Ising model on the bcc lattice, with J₁, J₂, J₃ and J₆

The infinite bcc lattice consists of the integer points (x, y, z) with all three coordinates even or all odd, with metric R² = x² + y² + z². Each site has a spin σ = ±1, and H = Σ J σᵢσⱼ, counting each pair once, with couplings labelled by symmetry class.

class | R² | example | pairs per site
1 | 3 | (0,0,0) to (1,1,1) | 4
2 | 4 | (0,0,0) to (2,0,0) | 3
3 | 8 | (0,0,0) to (2,2,0) | 6
6 | 16 | (0,0,0) to (4,0,0) | 3

Bound the ground-state energy per site, E₀, for (J₁, J₂, J₃, J₆) = (3, −1, 1, 1), (−4, −3, 2, 1), (4, 4, 4, 1) and (10, 6, 4, 1).

With spatial averages C = ⟨σᵢσⱼ⟩, the energy per site is E = 4J₁C₁ + 3J₂C₂ + 6J₃C₃ + 3J₆C₆. An inequality that holds in every state of a small cluster can be averaged over all the cluster's symmetry images. That makes it a linear constraint on these moments in any configuration, periodic or not. Below, a, b, c, … are the values on a cluster's sites, in order, and brackets give the classes of their pairs. Each step adds a constraint that the last optimum violates, and minimizes E again. The steps were picked from a wider search, with the final certificate known.

For (3, −1, 1, 1), E = 12C₁ − 3C₂ + 6C₃ + 3C₆. Term by term, E ≥ −24 at the moments (C₁, C₂, C₃, C₆) = (−1, 1, −1, −1).
On the triangle a (0,0,0), b (2,2,0), c (1,1,1) [ac, bc in class 1; ab in 3], ⟨(a+b+c)²⟩ = 3 + 4C₁ + 2C₃ ≥ 1, as the sum is odd, so L₁ = 1 + 2C₁ + C₃ ≥ 0. It was −2 at the last optimum; now linear programming gives E ≥ −12 at (−1, 1, 1, −1).
On the straight row a (−2,0,0), b (0,0,0), c (2,0,0) [ab, bc in 2; ac in 6], (a−b+c)² ≥ 1 gives L₂ = 1 − 2C₂ + C₆ ≥ 0. It was −2; now E ≥ −9 at (−1, 0, 1, −1).
On a (1,1,−1), b (0,0,0), c (2,0,0), d (0,2,0), e (1,1,1) [ab, ac, ad, be, ce, de in 1; ae, bc, bd in 2; cd in 3], ⟨(a+b+c+d+e)²⟩ = 5 + 12C₁ + 6C₂ + 2C₃ ≥ 1, so L₃ = 2 + 6C₁ + 3C₂ + C₃ ≥ 0. It was −3, but (−1/4, 0, −1/2, −1) still reaches −9.
On the centred square a (0,−2,0), b (−2,0,0), c (0,0,0), d (2,0,0), e (0,2,0) [ac, bc, cd, ce in 2; ab, ad, be, de in 3; ae, bd in 6], ⟨(a+b−c+d+e)²⟩ = 5 − 8C₂ + 8C₃ + 4C₆ ≥ 1, so L₄ = 1 − 2C₂ + 2C₃ + C₆ ≥ 0. It was −1; now E ≥ −8 at (−1/2, 1/3, 0, −1/3).
The certificate is E + 8 = 3L₁ + 2L₂ + L₃ + L₄, in which no term is negative. From above, a search of periodic cells suggests σ = −1 only where 3x − z ≡ 0, 2 mod 8 (4-site cell). Per cell 12 of 16, 4 of 12, 12 of 24 and 8 of 12 pairs are antiparallel, which matches the optimum, so E₀ = −8.
Relative to the ordering energy (a uniformly random configuration’s energy minus this one’s), 8, the gap went 200%, 50%, 13%, 13%, 0, and dropping one constraint reopens it to 25% (L₁), 50% (L₂), 13% (L₃) or 13% (L₄). For general couplings the multipliers are 2J₁ − 3J₂ − 6J₆ on L₁, J₁ − J₂ − 3J₃ + J₆ on L₂, J₂ + 2J₆ on L₃ and J₂ + 3J₃ + 2J₆ − J₁ on L₄. Varying J₆ alone, the proof holds for 1/2 ≤ J₆ ≤ 3/2. Below 1/2 the structure is beaten by σ = −1 only where x ≡ 0 mod 2 (2-site cell, B2 order), with moments (−1, 1, 1, 1).

For (−4, −3, 2, 1), E = −16C₁ − 9C₂ + 12C₃ + 3C₆. With L₁ to L₄, E ≥ −25 at (1, 0, −1, 1).
On the sites of L₁, (a+b−c)² ≥ 1 gives L₅ = 1 − 2C₁ + C₃ ≥ 0. It was −2; now E ≥ −14 at (1/2, 1, 0, 1).
On (0,0,0), (2,0,0), (0,2,0) [ab, ac in 2; bc in 3], (b+c−a)² ≥ 1 gives L₆ = 1 − 2C₂ + C₃ ≥ 0. It was −1; now E ≥ −25/2 at (1/2, 1/2, 0, 0).
On a (0,0,0), b (2,0,0), c (0,2,0), d (1,1,1), e (0,0,2) [ad, bd, cd, de in 1; ab, ac, ae in 2; bc, be, ce in 3], ⟨(b+c+e−a−d)²⟩ = 5 − 4C₁ − 6C₂ + 6C₃ ≥ 1, so L₇ = 2 − 2C₁ − 3C₂ + 3C₃ ≥ 0. It was −1/2; now E ≥ −12 at (1/2, 1/3, 0, −1/3).
The certificate is E + 12 = 2L₂ + L₄ + 7L₅ + L₇. Take σ = −1 only where x − z ≡ 0, 2 mod 8 (4-site cell). Per cell 4 of 16, 4 of 12, 12 of 24 and 8 of 12 pairs are antiparallel, which matches the optimum, so E₀ = −12.
Relative to the ordering energy, 12, the gap went 108%, 17%, 4.2%, 0, and dropping one constraint reopens it to 33% (L₂), 8.3% (L₄), 83% (L₅) or 4.2% (L₇). As C₆ = −1/3 + (1/3)L₂ + (2/3)L₄ + (2/3)L₅ − (2/3)L₇, any configuration within ε of E₀ has −1/3 − (2/3)ε ≤ C₆ ≤ −1/3 + (2/3)ε.

For (4, 4, 4, 1), E = 16C₁ + 12C₂ + 24C₃ + 3C₆. With L₁ to L₇, E ≥ −27 at (0, −1/3, −1, 1/3).
On (2,0,0), (0,2,0), (0,0,2) [all pairs in class 3], (a+b+c)² ≥ 1 gives L₈ = 1 + 3C₃ ≥ 0. It was −2; now E ≥ −175/9 at (2/9, −1, −1/3, −1).
On the sites of L₆, (a+b+c)² ≥ 1 gives L₉ = 1 + 2C₂ + C₃ ≥ 0. It was −4/3; now E ≥ −151/9 at (−1/9, −1/3, −1/3, −1).
On the sites of L₂, (a+b+c)² ≥ 1 gives L₁₀ = 1 + 2C₂ + C₆ ≥ 0. It was −2/3; now E ≥ −136/9 at (−7/36, −1/6, −1/3, −2/3).
On the centred tetrahedron a (0,0,0), b (2,2,0), c (1,1,1), d (2,0,2), e (0,2,2) [ac, bc, cd, ce in 1; ab, ad, ae, bd, be, de in 3], ⟨(a+b+c+d+e)²⟩ = 5 + 8C₁ + 12C₃ ≥ 1, so L₁₁ = 1 + 2C₁ + 3C₃ ≥ 0. It was −7/18; now E ≥ −251/19 at (−2/19, −7/19, −5/19, −5/19).
On a (1,1,−1), b (0,0,0), c (2,0,0), d (0,2,0), e (2,2,0), f (1,−1,1), g (−1,1,1), k (1,1,1), l (0,0,2), m (2,0,2), o (0,2,2), p (2,2,2), add these lines, whose means follow the arrows:
  5(ab + bf + bg) + 4bk + 2(ck + dk + ek + kl + km + ko) + ac + ad + ae + cf + dg + fl + fm + gl + go → 40C₁
  2(ak + bc + bd + bl + fk + gk) + ce + cm + de + do + lm + lo → 18C₂
  4(af + ag + fg) + 2(be + bm + bo) + cd + cl + dl + em + eo + mo → 24C₃
  al + am + ao + cg + df + ef + eg + fo + gm − 3(ap + fp + gp) → 0, in a further class 4, with R² = 11
  co + dm + el − 3bp → 0, in a further class 5, with R² = 12
Over 2¹² states the least sum is −14, so L₁₂ = 7 + 20C₁ + 9C₂ + 12C₃ ≥ 0. It was −30/19; now E ≥ −13 at (0, −1/3, −1/3, −1/3).
On the centred octahedron a (0,0,−2), b (0,−2,0), c (−2,0,0), d (0,0,0), e (2,0,0), f (0,2,0), g (0,0,2) [ad, bd, cd, de, df, dg in 2; ab, ac, ae, af, bc, be, bg, cf, cg, ef, eg, fg in 3; ag, bf, ce in 6], ⟨(a+b+c+d+e+f+g)²⟩ = 7 + 12C₂ + 24C₃ + 6C₆ ≥ 1, so L₁₃ = 1 + 2C₂ + 4C₃ + C₆ ≥ 0. It was −4/3; now E ≥ −9 at (−3/10, 1/15, −2/15, −3/5).
The certificate is E + 9 = (4/3)L₁₁ + (2/3)L₁₂ + 3L₁₃. Take σ = −1 only where x − z ≡ 0 mod 4 (2-site cell). Per cell 4 of 8, 4 of 6, 8 of 12 and 0 of 6 pairs are antiparallel, and the moments are (0, −1/3, −1/3, 1), so E₀ = −9.
Relative to the ordering energy, 9, the gap went 200%, 116%, 86%, 68%, 47%, 44%, 0, and dropping one constraint reopens it to 6.7% (L₁₁), 12% (L₁₂) or 44% (L₁₃). The simpler choice of σ = +1 everywhere has moments (1, 1, 1, 1), so the certificate's nonzero terms are L₁₁ = 6, L₁₂ = 48 and L₁₃ = 8, and it lies (4/3)·6 + (2/3)·48 + 3·8 = 64 above the lower bound.

For (10, 6, 4, 1), E = 40C₁ + 18C₂ + 24C₃ + 3C₆. With L₁ to L₁₃, E ≥ −917/55 at (−37/110, 1/55, −2/55, −49/55).
On a (0,−2,0), b (−2,0,0), c (2,0,0), d (0,2,0), e (0,0,2) [ab, ac, ae, bd, be, cd, ce, de in 3; ad, bc in 6], ⟨(a+b+c+d+e)²⟩ = 5 + 16C₃ + 4C₆ ≥ 1, so L₁₄ = 1 + 4C₃ + C₆ ≥ 0. It was −2/55; now E ≥ −481/29 at (−10/29, 1/29, −1/29, −25/29).
On a (0,0,−2), b (0,−2,0), c (−2,0,0), d (0,0,0), e (2,0,0), f (0,2,0), g (−1,−1,1), k (1,−1,1), l (−1,1,1), m (1,1,1), o (0,0,2), add:
  4(go + ko + lo + mo) + 3(dg + dk + dl + dm) + bg + bk + cg + cl + ek + em + fl + fm → 36C₁
  4do + 3(gk + gl + km + lm) + bd + cd + de + df − 2ad → 18C₂
  3(gm + kl) + 2(bo + co + eo + fo) + bc + be + cf + ef → 18C₃
  bf + ce − 2ao → 0, in class 6
  bl + bm + ck + cm + eg + el + fg + fk − 2(ag + ak + al + am) → 0, in class 4
Over 2¹¹ states the least sum is −12, so L₁₅ = 2 + 6C₁ + 3C₂ + 3C₃ ≥ 0. It was −2/29; now E ≥ −49/3 at (−1/3, 0, 0, −1).
On a (1,1,−1), b (0,0,0), c (2,0,0), d (0,2,0), e (2,2,0), f (1,−1,1), g (−1,1,1), k (1,1,1), l (3,1,1), m (1,3,1), o (0,0,2), p (2,0,2), r (0,2,2), s (2,2,2), t (1,1,3), add:
  5(bk + ck + dk + ek + ko + kp + kr + ks) + 2(ab + ac + ad + ae + bf + bg + cf + cl + dg + dm + el + em + fo + fp + go + gr + lp + ls + mr + ms + ot + pt + rt + st) → 88C₁
  4(ak + fk + gk + kl + km + kt) + 2(bc + bd + bo + ce + cp + de + dr + es + op + or + ps + rs) → 48C₂
  af + ag + al + am + be + bp + br + cd + co + cs + do + ds + ep + er + fg + fl + ft + gm + gt + lm + lt + mt + os + pr → 24C₃
Over 2¹⁵ states the least sum is −28, so L₁₆ = 7 + 22C₁ + 12C₂ + 6C₃ ≥ 0. It was −1/3; now E ≥ −16 at (−1/3, 1/18, −1/18, −7/9).
On the sites of L₁₃, ⟨(a+b+c−d+e+f+g)²⟩ = 7 − 12C₂ + 24C₃ + 6C₆ ≥ 1, so L₁₇ = 1 − 2C₂ + 4C₃ + C₆ ≥ 0. It was −1/9; now E ≥ −79/5 at (−3/10, 0, −1/15, −11/15).
The certificate is E + 79/5 = (3/5)L₁₃ + (4/5)L₁₅ + (8/5)L₁₆ + (12/5)L₁₇. Take σ = −1 only at (0,−2,0), (0,0,0), (2,0,0), (2,2,0), (−1,1,1), (−1,3,1), (1,3,1), (0,−2,2), (−2,0,2), (0,0,2), (2,2,2), (1,−1,3), (1,1,3), (3,1,3), (−1,3,3), (1,1,5), with periods (4,4,0), (4,0,4), (0,4,4) (32-site cell). Per cell 84 of 128, 48 of 96, 96 of 192 and 96 of 96 pairs are antiparallel, and the moments are (−5/16, 0, 0, −1), so −79/5 ≤ E₀ ≤ −31/2. The gap, (4/5)·(1/8) + (8/5)·(1/8) = 3/10, comes from L₁₅ = 1/8 and L₁₆ = 1/8. The search did not close it.
Relative to the ordering energy, 31/2, the gap went 7.6%, 7.0%, 5.4%, 3.2%, 1.9%, and dropping one constraint widens it to 2.2% (L₁₅), 5.4% (L₁₆) or 3.2% (L₁₇). Dropping just L₁₃ costs nothing. The simpler choice of σ = −1 only where 2x − y + 5z ≡ 0, 2, 4, 6 mod 16 (8-site cell) has moments (−1/4, 0, −1/6, −1/3), so the certificate's nonzero term is L₁₆ = 1/2, and it lies (8/5)·(1/2) = 4/5 above the lower bound.

The searches whose results were kept took 2 s.